Casimir bounds for Cr₉Cu₆ as a sawtooth chain of 7 triangles

Sites 1, 4, 5, 11, 12, 15 are Cu²⁺ (s = 1/2); sites 2, 3, 6…10, 13, 14 are Cr³⁺ (s = 3/2). H = Σ J Sᵢ·Sⱼ over 21 bonds (model values, cm⁻¹):
J = 20 on 5–6, 6–7, 7–8, 8–9, 9–10, 10–11
J = 12 on 2–3, 13–14
J = 10 on 1–2, 3–4, 3–5, 5–7, 7–9, 9–11, 11–13, 12–13, 14–15
J = −10 on 1–3, 4–5, 11–12, 13–15
Bound E₀, the lowest of its 1.7×10⁷ energies, by splitting H into solvable pieces.

Bounds are rounded outwards (lower ones down, upper ones up). Gaps, the slack and its shares come from the printed numbers.

If H is a sum of pieces, E₀ is at least the sum of their lowest eigenvalues. S(A) sums the spins on the sites A, so S(A)² = Σ s(s+1) + 2Σ Sᵢ·Sⱼ. Two such spins of sizes a and b, coupled to c (written a ⊗ b → c), have S(A)·S(B) = [c(c+1) − a(a+1) − b(b+1)]/2. Images are under (1 15)(2 14)(3 13)(4 12)(5 11)(6 10)(7 9).

Minimizing each bond, E₀ ≥ −8×10×(1/2)×(3/2 + 1) − 2×10×(1/2)×(3/2) − 2×12×(3/2)×(3/2 + 1) − 2×10×(1/2)×(1/2) − 2×20×(1/2)×(3/2 + 1) − 4×20×(3/2)×(3/2 + 1) − 10×(3/2)×(3/2 + 1) = −597.5. That would need S₇·S(5,6,8,9) = −1.25 − 3×3.75 = −12.5, below its minimum −9.

A star is a site with some of its neighbours. A linear program shares the couplings among stars:
  10 S₃·S(2,4,5) ≥ −10×(3/2)×(5/2 + 1) = −52.5; likewise S₁₃·S(11,12,14)
  5 S₇·S(6,8,9) ≥ −5×(3/2)×(9/2 + 1) = −41.25; likewise S₉·S(7,8,10)
  2 S₂·S(1,3) ≥ −2×(3/2)×(2 + 1) = −9; likewise S₁₄·S(13,15)
  10 S₅·S(6,7) ≥ −10×(1/2)×(3 + 1) = −20; likewise S₁₁·S(9,10)
  15 S₇·S(6,8) ≥ −15×(3/2)×(3 + 1) = −90; likewise S₉·S(8,10)
  8 S₁·S₂ ≥ −8×(1/2)×(3/2 + 1) = −10; likewise S₁₄·S₁₅
  −10 S₁·S₃ ≥ −10×(1/2)×(3/2) = −7.5; likewise S₁₃·S₁₅
  −10 S₄·S₅ ≥ −10×(1/2)×(1/2) = −2.5; likewise S₁₁·S₁₂
  10 S₅·S₆ ≥ −10×(1/2)×(3/2 + 1) = −12.5; likewise S₁₀·S₁₁
Pairs in several pieces get their full J: 8 + 2 = 10 on 1–2; 10 + 2 = 12 on 2–3; 2×10 = 20 on 5–6; 15 + 5 = 20 on 6–7, 7–8; 2×5 = 10 on 7–9 (and pairs equivalent by symmetry). So E₀ ≥ −2×52.5 − 2×41.25 − 2×9 − 2×20 − 2×90 − 2×10 − 2×7.5 − 2×2.5 − 2×12.5 = −490.5. No weights do better: ⟨Sᵢ·Sⱼ⟩ = −1.25 on 1–2, 3–4, 5–6, 10–11, 12–13, 14–15; 0.75 on 1–3, 13–15; −3.25 on 2–3, 6–7, 9–10, 13–14; −0.75 on 3–5, 5–7, 9–11, 11–13; 0.25 on 4–5, 11–12; −2.75 on 7–8, 8–9; −2.25 on 7–9 obeys all such inequalities at this energy. But it makes S(7,8,9)² = 11.25 + 2×(−2×2.75 − 2.25) = −4.25, below its minimum 0.75.

Adding triangles:
  2 S₂·S(1,3) ≥ −2×(3/2)×(2 + 1) = −9; likewise S₁₄·S(13,15)
  10 S₃·S(2,4) ≥ −10×(3/2)×(2 + 1) = −45; likewise S₁₃·S(12,14)
  10 S₅·S(3,6) ≥ −10×(1/2)×(3 + 1) = −20; likewise S₁₁·S(10,13)
  5 S(5,6,7)² ≥ 5×(1/2)×(3/2) = 3.75; likewise S(9,10,11)²
  10 S₇·S(6,8) ≥ −10×(3/2)×(3 + 1) = −60; likewise S₉·S(8,10)
  5 S(7,8,9)² ≥ 5×(1/2)×(3/2) = 3.75
  8 S₁·S₂ ≥ −8×(1/2)×(3/2 + 1) = −10; likewise S₁₄·S₁₅
  −10 S₁·S₃ ≥ −10×(1/2)×(3/2) = −7.5; likewise S₁₃·S₁₅
  −10 S₄·S₅ ≥ −10×(1/2)×(1/2) = −2.5; likewise S₁₁·S₁₂
Pairs in several pieces get their full J: 8 + 2 = 10 on 1–2; 10 + 2 = 12 on 2–3; 2×10 = 20 on 5–6, 6–7, 7–8 (and pairs equivalent by symmetry). Subtract the squares' s(s+1) terms, 35×3.75 + 10×0.75 = 138.75. So E₀ ≥ −2×9 − 2×45 − 2×20 + 2×3.75 − 2×60 + 3.75 − 2×10 − 2×7.5 − 2×2.5 − 138.75 = −435.5.

S(A)², S(B)² and S(A)·S(B) commute, so mixed pieces are solvable too, bonded or not:
  10 S₃·S(2,4,5) ≥ −10×(3/2)×(5/2 + 1) = −52.5; likewise S₁₃·S(11,12,14)
  S(1,2,3)² ≥ (1/2)×(3/2) = 0.75; likewise S(13,14,15)²
  −10 S₅·S(4,7) ≥ −10×(1/2)×2 = −10; likewise S₁₁·S(9,12)
  10 S(5,6,7)² ≥ 10×(1/2)×(3/2) = 7.5; likewise S(9,10,11)²
  20 S₈·S(7,9) + 5 S(7,9)² is least at 3/2 ⊗ 3 → 3/2: 20×(−6) + 5×12 = −60
  8 S₁·S₂ ≥ −8×(1/2)×(3/2 + 1) = −10; likewise S₁₄·S₁₅
  −12 S₁·S₃ ≥ −12×(1/2)×(3/2) = −9; likewise S₁₃·S₁₅
Pairs in several pieces get their full J: 8 + 2 = 10 on 1–2; 2 − 12 = −10 on 1–3; 10 + 2 = 12 on 2–3; 20 − 10 = 10 on 5–7 (and pairs equivalent by symmetry). Subtract the squares' s(s+1) terms, 54×3.75 + 22×0.75 = 219. So E₀ ≥ −2×52.5 + 2×0.75 − 2×10 + 2×7.5 − 60 − 2×10 − 2×9 − 219 = −425.5.

Any state's mean energy bounds E₀ from above. A collinear state with 2, 4, 5, 7, 9, 11, 12, 14 down frustrates 5–7, 7–9, 9–11 and gives −4×45 − 2×27 − 2×15 − 8×7.5 − 2×2.5 + 2×7.5 + 22.5 = −291.5. In a coupled state Sᵢ acts as gᵢS(A) (projection theorem), with g = 1 at first. Joining A to B adds the energy K times the product S(A)·S(B), where K = Σ J gᵢgⱼ over the bonds between them:
  Align S(1,3) to 2: g = 1/4 for s = 1/2 and 3/4 for s = 3/2, inner bonds −10×0.75 = −7.5.
  Align S(2,4) to 2: g = 1/4 for s = 1/2 and 3/4 for s = 3/2.
  Align S(12,14) to 2: g = 1/4 for s = 1/2 and 3/4 for s = 3/2.
  Align S(13,15) to 2: g = 1/4 for s = 1/2 and 3/4 for s = 3/2, inner bonds −10×0.75 = −7.5.
  S(1,3) with S(2,4), 2 ⊗ 2 → 0: product (0 − 6 − 6)/2 = −6, K = 2×10×(1/4)×(3/4) + 12×(3/4)×(3/4) = 10.5, energy −63.
  S₅ with S₆, 1/2 ⊗ 3/2 → 1: product (2 − 0.75 − 3.75)/2 = −1.25, K = 20, energy −25; g scales by (0.75 − 1.25)/2 = −1/4 and 5/4.
  S₁₀ with S₁₁, 3/2 ⊗ 1/2 → 1: product (2 − 3.75 − 0.75)/2 = −1.25, K = 20, energy −25; g scales by (3.75 − 1.25)/2 = 5/4 and −1/4.
  S₉ with S(10,11), 3/2 ⊗ 1 → 1/2: product (0.75 − 3.75 − 2)/2 = −2.5, K = 20×(5/4) + 10×(−1/4) = 22.5, energy −56.25; g scales by (3.75 − 2.5)/0.75 = 5/3 and −2/3.
  S₈ with S(9,10,11), 3/2 ⊗ 1/2 → 1: product (2 − 3.75 − 0.75)/2 = −1.25, K = 20×(5/3) = 100/3, energy −125/3; g scales by (3.75 − 1.25)/2 = 5/4 and −1/4.
  S(5,6) with S(8,9,10,11), 1 ⊗ 1 → 2: product (6 − 2 − 2)/2 = 1, K = 0, energy 0; g scales by 1/2 and 1/2.
  S(5,6,8,9,10,11) with S₇, 2 ⊗ 3/2 → 1/2: product (0.75 − 6 − 3.75)/2 = −4.5, K = 10×(−1/8) + 2×20×(5/8) + 10×(−5/24) = 65/3, energy −97.5.
  S(12,14) with S(13,15), 2 ⊗ 2 → 0: product (0 − 6 − 6)/2 = −6, K = 2×10×(1/4)×(3/4) + 12×(3/4)×(3/4) = 10.5, energy −63.
So E₀ ≤ −2×7.5 − 2×63 − 2×25 − 56.25 − 125/3 − 97.5 = −4637/12, with S = 1/2 carried by S(5…11).

method | certified E₀ | relative gap to −401.59
21 bonds | ≥ −597.50 | 49%
+ 75 stars | ≥ −490.50 | 22%
+ 7 triangles | ≥ −435.50 | 8.4%
13 pieces as above | ≥ −425.50 | 6.0%
SDP, ⟨O†O⟩ ≥ 0 for O linear in the spins (56 moments, <0.1 s) | ≥ −535.21 | 33%
SDP, O quadratic (2568 moments, 9 s) | ≥ −404.11 | 0.63%
collinear | ≤ −291.50 | 27%
coupled | ≤ −386.41 | 3.8%
matrix-product state (80 multiplets kept, S = 1/2, 1 s) | ≤ −401.59 | 0

Uncertified ⟨Sᵢ·Sⱼ⟩, averaged over images, in the matrix-product state (coupled state in brackets): −1.18 (−1.13) on 1–2, 0.74 (0.75) on 1–3, −3.24 (−3.38) on 2–3, −1.11 (−1.13) on 3–4, −0.68 (0.00) on 3–5, 0.20 (0.00) on 4–5, −1.06 (−1.25) on 5–6, 0.60 (0.59) on 5–7, −3.09 (−2.97) on 6–7, −2.61 (−2.45) on 7–8, 1.24 (0.94) on 7–9. The last split's slack, −401.59 + 425.5 = 23.91, divides among its pieces by how far their means in that state (from unrounded correlations) exceed their minima:
piece | mean | minimum | share with images
10 S(5,6,7)² | 11.7 | 7.5 | 35%
20 S₈·S(7,9) + 5 S(7,9)² | −54.5 | −60 | 23%
10 S₃·S(2,4,5) | −50.3 | −52.5 | 18%
−10 S₅·S(4,7) | −8.06 | −10 | 16%
8 S₁·S₂ | −9.40 | −10 | 5%
−12 S₁·S₃ | −8.85 | −9 | 1%
S(1,2,3)² | 0.89 | 0.75 | 1%
Rounding makes the shares total 99%.